Bounds on the spin states of a ligand-bridged chain of ions of spin 1/2, 1 and 1/2, with an extra electron

The cluster has six orbitals and nine electrons, with model parameters in eV:
- ions A and C: orbital d₁ at ε = −2; U = 6
- ligands L and M: orbital p at ε = 0; no interaction
- ion B: orbitals d₁ and d₂ at ε = −6; U = 6, J = 1
Each atom has Σ εᵢnᵢ + U Σ nᵢ↑nᵢ↓, plus Kanamori's (U − 5J/2)nᵢnⱼ − 2J Sᵢ·Sⱼ + J(c†ᵢ↑c†ᵢ↓cⱼ↓cⱼ↑ + h.c.) for each pair of its orbitals. The hopping −t Σσ (c†ᵢσ cⱼσ + h.c.) has t = 1.5 for A(d₁)–L(p), B(d₁)–L(p), B(d₁)–M(p) and C(d₁)–M(p).

E(S) is this finite model's lowest energy with total spin S, measured from −9 eV, the rounded minimum without hopping. Which spin is lowest, and how much of the Hilbert space does a proof need?

Bounds are rounded outwards (lower ones down, upper ones up, after a tiny safety margin that can shift even round values). Differences and percentages come from the printed numbers.

Write n(s) for an atom with n electrons and spin s. The atomic multiplets used below are
- A and C: 1(1/2) at −2; 2(0) at 2
- L and M: 0 for any filling
- B: 2(1) at −9; 2(0) at −7 and −5; 3(1/2) at −5; 4(0) at 2

Sort the states of spin S into classes by the multiplet on each atom, merging classes that differ by a symmetry of the bond pattern. If a state's parts have lengths xₖ, then ⟨H⟩ ≥ Σ fₖxₖ² − 2Σ τₖₗxₖxₗ, where fₖ is class k's atomic energy and τₖₗ, for l < k, is the norm of the hopping between two classes. So this comparison matrix's lowest eigenvalue bounds E(S) from below. H also conserves the parity of the electron count in each of {A(d₁), L(p), B(d₁), M(p), C(d₁)} and B(d₂), so each parity sector can have its own matrix, and E(S) is at least the least of their bounds. Numerically a lowest state lies in (odd, even) for S = 1/2 and (even, odd) for S = 3/2. There the matrix has 19 classes for S = 1/2 and six classes for S = 3/2, of which the table lists the main ones.

class | A L B M C | f | τ to earlier rows, S = 1/2 | τ to earlier rows, S = 3/2 | x² at the bound, S = 1/2 | true weight
1 | 1(1/2) 2(0) 3(1/2) 2(0) 1(1/2) | 0 | – | – | 0.495 | 0.552
2 | 2(0) 2(0) 2(1) 2(0) 1(1/2) | 0 | no such state | – | – | –
3 | 2(0) 2(0) 2(0) 2(0) 1(1/2) | 2 | – | no such state | 0.080 | 0.066
4 | 2(0) 1(1/2) 3(1/2) 2(0) 1(1/2) | 4 | 2.12 to 1, 1.50 to 3 | 2.12 to 1, 1.50 to 2 | 0.228 | 0.221
5 | 2(0) 2(0) 2(0) 2(0) 1(1/2) | 4 | 1.50 to 4 | no such state | 0.033 | 0.026
6 | 2(0) 2(0) 2(1) 1(1/2) 2(0) | 4 | no such state | 1.50 to 2 | – | –
7 | 2(0) 2(0) 3(1/2) 1(1/2) 1(1/2) | 4 | 1.50 to 3, 1.50 to 5 | 1.50 to 2 | 0.039 | 0.024
8 | 2(0) 2(0) 2(0) 1(1/2) 2(0) | 6 | 1.50 to 3 | no such state | 0.010 | 0.007
9 | 1(1/2) 2(0) 4(0) 1(1/2) 1(1/2) | 7 | 2.12 to 1 | no such state | 0.049 | 0.051
10 | 2(0) 1(1/2) 3(1/2) 1(1/2) 2(0) | 8 | 2.12 to 4, 1.84 to 8 | 2.12 to 4, 2.12 to 6 | 0.020 | 0.019
11 | 2(0) 2(0) 2(0) 1(1/2) 2(0) | 8 | 1.50 to 5, 1.84 to 10 | no such state | 0.004 | 0.003
12 | 2(0) 2(0) 3(1/2) 0(0) 2(0) | 8 | 2.12 to 7, 1.06 to 8, 1.06 to 11 | no such state | 0.004 | 0.002
13 | 2(0) 0(0) 4(0) 2(0) 1(1/2) | 11 | 2.12 to 4, 2.12 to 9 | no such state | 0.014 | 0.012
14 | 2(0) 1(1/2) 4(0) 1(1/2) 1(1/2) | 11 | 1.50 to 4, 1.50 to 7, 1.50 to 9 | no such state | 0.013 | 0.011
the rest | … | … | … | … | 0.011 | 0.006

With their entries unrounded, the whole matrices' lowest eigenvalues are at least −2.108 and −1.779. Next, keep all states below a cut in f. Alone they give an upper bound. Keeping their coupling to the rest, whose own block is replaced by floors from its comparison matrix, gives a lower bound. For S = 1/2 the cuts keep 6, 10, 30 and 56 of 70 states. The last row is a verified diagonalization, and the others took 0.2 s in all.

method | E(1/2) | E(3/2)
classes by charge alone | ≥ −2.933 | ≥ −2.028
classes by multiplet | ≥ −2.880 | ≥ −2.028
classes by multiplet and parity | ≥ −2.258 | ≥ −1.779
cut at 1 eV | [−2.258, 0.001] | [−1.779, 0.001]
cut at 3 eV | [−2.258, 0.001] | [−1.779, 0.001]
cut at 6 eV | [−2.010, −1.557] | [−1.779, −1.605]
cut at 10 eV | [−1.975, −1.894] | [−1.779, −1.778]
all states | [−1.9675, −1.9674] | [−1.7788, −1.7787]

For S = 1/2 the multiplet bound in the sector shown misses the last row's upper end by 0.1406 eV, or 7.1% of |E(1/2)|, which measures the gain from hopping. Making the true state's couplings between classes all negative changes nothing, so the slack comes from its parts not attaining the norms and floors. The ground state is a doublet, and the quartet is 188.6 to 188.8 meV higher. Given its upper bound, the rows down to classes by multiplet and parity already exclude the other spin shown.

With every hopping scaled, the bound by multiplet and parity and a numerical eigenvector give these brackets.

factor | E(1/2) | E(3/2) | width/|E(1/2)|
0.25 | [−0.1423, −0.1328] | [−0.13768, −0.13767] | 7.2%
0.5 | [−0.581, −0.515] | [−0.52085, −0.52084] | 13%
1.5 | [−4.739, −4.375] | [−3.39076, −3.39075] | 8.3%
2 | [−7.777, −7.199] | [−5.17332, −5.17331] | 8.0%